Moment hierarchy for the spin-3/2 Heisenberg model on the J₁–J₂ kagome lattice, J = (1, 0.5)

Spins 3/2 sit on the infinite J₁–J₂ kagome lattice. Its 2D cell has three sites (A1 to A3), and A2(1,−1) is A2 shifted by (1,−1) cells. Each cell's twelve bonds form two symmetry classes:
class 1, J₁ = 1: A1–A2, A1–A2(1,−1), A1–A3, A1–A3(0,−1), A2–A3, A2–A3(−1,0) (first neighbours, making a connected net)
class 2, J₂ = 0.5: A1–A2(1,0), A1–A2(0,−1), A1–A3(−1,0), A1–A3(1,−1), A2–A3(0,−1), A2–A3(−1,1) (second neighbours, making separate nets)
H = Σ J Sᵢ·Sⱼ counts each bond once, with ħ = 1. Bound the ground-state energy per site, e.

Bounds and proved ranges are rounded outwards (lower ends down, upper ends up), and a tiny safety margin can shift even round values. Gaps and percentages come from the printed numbers.

Let c₁, c₂ be the means of ⟨S·S⟩ over each class. Then e = 2c₁ + c₂. Adding angular momenta shows 4c₁ + 4c₂ ≥ −27/2 on a square pyramid (A1, A2, A2(0,−1), A3(−1,0), A3(0,−1)) and 6c₁ + 2c₂ ≥ −27/2 on a square pyramid (A1, A2, A2(1,−1), A3, A3(0,−1)). Multiplying by 0.125 and 0.25 and summing gives e ≥ −5.0625.

Any state bounds e from above. These repeat a unit along the given cell vectors, perhaps with commuting or disjoint gates on top, so that interval arithmetic can evaluate them on the infinite lattice.
optimized unit | repeated by | e ≤
three unentangled spins | (1,0) (0,1) | −3.375 + 10⁻⁶
three spins with 12 commuting gates exp(−iθSᶻSᶻ), one a bond, in local axes | (1,0) (0,1) | −3.6935
three 8-site clusters | (2,−2) (1,3) | −3.5868
two 8-site and one 5-site cluster joined by nine 2-site gates | (2,−3) (1,2) | −3.6493

The matrix ⟨P†Q⟩ over any list of operators is positive semidefinite in every state. A ground state averaged over symmetries keeps its energy, so entries can be equated under translations and 12 point operations, and many vanish or coincide by spin symmetries and time reversal. Optimizing over the remaining entries, or moments, is a semidefinite program, whose dual certificate is verified in interval arithmetic. The list is centred on A1, with 1 included, and reach is the sum of an operator's sites' distances from the centre, in bonds. For example, with A1, A2, A2(1,0) as sites 0 to 2, the matrix's real part, summed over components, includes
P \ Q | S₀ | S₁ | S₂ | iS₀×S₁ | iS₀×S₂
S₀ | 15/4 | c₁ | c₂ | −c₁ | −c₂
S₁ | c₁ | 15/4 | ⟨S₁·S₂⟩ | c₁ | 0
S₂ | c₂ | ⟨S₁·S₂⟩ | 15/4 | 0 | c₂
iS₀×S₁ | −c₁ | c₁ | 0 | 225/16 − c₁ − ⟨(S₀·S₁)²⟩ | (15/4)⟨S₁·S₂⟩ − Re⟨(S₀·S₁)(S₀·S₂)⟩
iS₀×S₂ | −c₂ | 0 | c₂ | (15/4)⟨S₁·S₂⟩ − Re⟨(S₀·S₁)(S₀·S₂)⟩ | 225/16 − c₂ − ⟨(S₀·S₂)²⟩

rung | operators added (how many) | moments | e ≥ | relative gap to −3.6935 | uncertified c₁, c₂ | seconds
1 | Sᵢ to reach 1 (9) | 7 | −5.6251 | 52% | −1.88, −1.88 | <0.1
2 | Sᵢ to reach 2 (31) | 24 | −5.6251 | 52% | −1.88, −1.88 | <0.1
3 | Sᵢ·Sⱼ on bonds to reach 3 (54) | 144 | −5.6251 | 52% | −1.88, −1.88 | <0.1
4 | Sᵢ×Sⱼ on bonds to reach 3 (54) | 347 | −4.0616 | 10% | −1.40, −1.26 | 0.1
5 | rank-2 SᵢSⱼ on bonds to reach 3 (54) | 347 | −4.0616 | 10% | −1.40, −1.26 | 0.1
6 | products of spins two steps apart to reach 2 (120) | 1033 | −3.9041 | 5.7% | −1.37, −1.17 | 0.8
7 | three-spin products to reach 2 (112) | 1278 | −3.8801 | 5.1% | −1.35, −1.18 | 2
8 | Sᵢ to reach 5 (179); Sᵢ·Sⱼ on bonds to reach 6 (220); Sᵢ×Sⱼ on bonds to reach 4 (90); rank-2 SᵢSⱼ on bonds to reach 4 (90); products of spins two steps apart to reach 3 (336) | 6480 | −3.8475 | 4.2% | −1.34, −1.17 | 67
Rank 2 is the symmetric traceless part of the tensor product, and pairs two steps apart get all three products. Three-spin products live on connected triples, as Sᵢ(Sⱼ·Sₖ) and Sᵢ·(Sⱼ×Sₖ). The levels of a triangle require 3c₂ ≥ −5.25, but rungs 1, 2 and 3 have −5.64, −5.64 and −5.64. Rung 4 has −3.78. Here and below, a list inherits the bound of any list that it contains, where that is higher than its own solve gave.

Starting from rung 7's −3.8801, each group of operators is either dropped or extended by one shell, and the extensions' gains were used to choose rung 8:
operators | e ≥ if dropped | next reach (how many) | moments | e ≥ if extended
Sᵢ | −3.9618 | 3 (67) | 1676 | −3.8681
Sᵢ·Sⱼ on bonds | −3.9085 | 4 (90) | 1494 | −3.8790
Sᵢ×Sⱼ on bonds | −3.9362 | 4 (90) | 1709 | −3.8775
rank-2 SᵢSⱼ on bonds | −3.8801 | 4 (90) | 1925 | −3.8801
products of spins two steps apart | −3.9298 | 3 (336) | 2642 | −3.8697
three-spin products | −3.9041 | not run | – | –
Dropping Sᵢ costs most, 0.0817 or 44% of that rung's gap. Of the extensions that were run, that of Sᵢ gains most, 0.012 or 6.4% of that rung's gap.

Rung 8 raises the −5.0625 worked out above to −3.8475, with a separate certificate that isn't printed. So −3.8475 ≤ e ≤ −3.6935, which is 0.3185 to 0.4725 below the unentangled state's −3.375. Minimizing and maximizing a mean under rung 7 and e ≤ −3.6935 bounds it too.
symmetry-averaged mean | rung 8, uncertified | best trial state | proved range
c₁ | −1.337 | −1.275 | −1.455 to −1.152
c₂ | −1.173 | −1.144 | −1.389 to −0.784
S·S on A1–A1(1,0) (2 steps) | 2.054 | not run | 1.438 to 2.248
S·S on A1–A1(0,1) (2 steps) | 2.042 | not run | 1.463 to 2.246
S·S on A1–A1(1,−2) (3 steps) | 1.892 | not run | ≥ −0.142
S·S on A1–A2(2,0) (3 steps) | −0.997 | not run | −1.382 to −0.100
S·S on A1–A3(0,2) (4 steps) | −0.942 | not run | not run

At other values of the spin S, rung 7 and a state with commuting gates, its repeating unit and angles chosen afresh for each row, give these bounds, beside the rung's uncertified means, all divided by S²:
S | e/S² ≥ | e/S² ≤ | relative gap | c₁ | c₂ | S·S on A1–A1(1,0)
1/2 | −2.2355 | −1.9282 | 16% | −0.83 | −0.58 | 0.77
1 | −1.8483 | −1.7129 | 7.9% | −0.66 | −0.53 | 0.88
2 | −1.6651 | −1.6059 | 3.7% | −0.57 | −0.52 | 0.95
5/2 | −1.6304 | −1.5847 | 2.9% | −0.56 | −0.52 | 0.96
3 | −1.6077 | −1.5705 | 2.4% | −0.55 | −0.51 | 0.96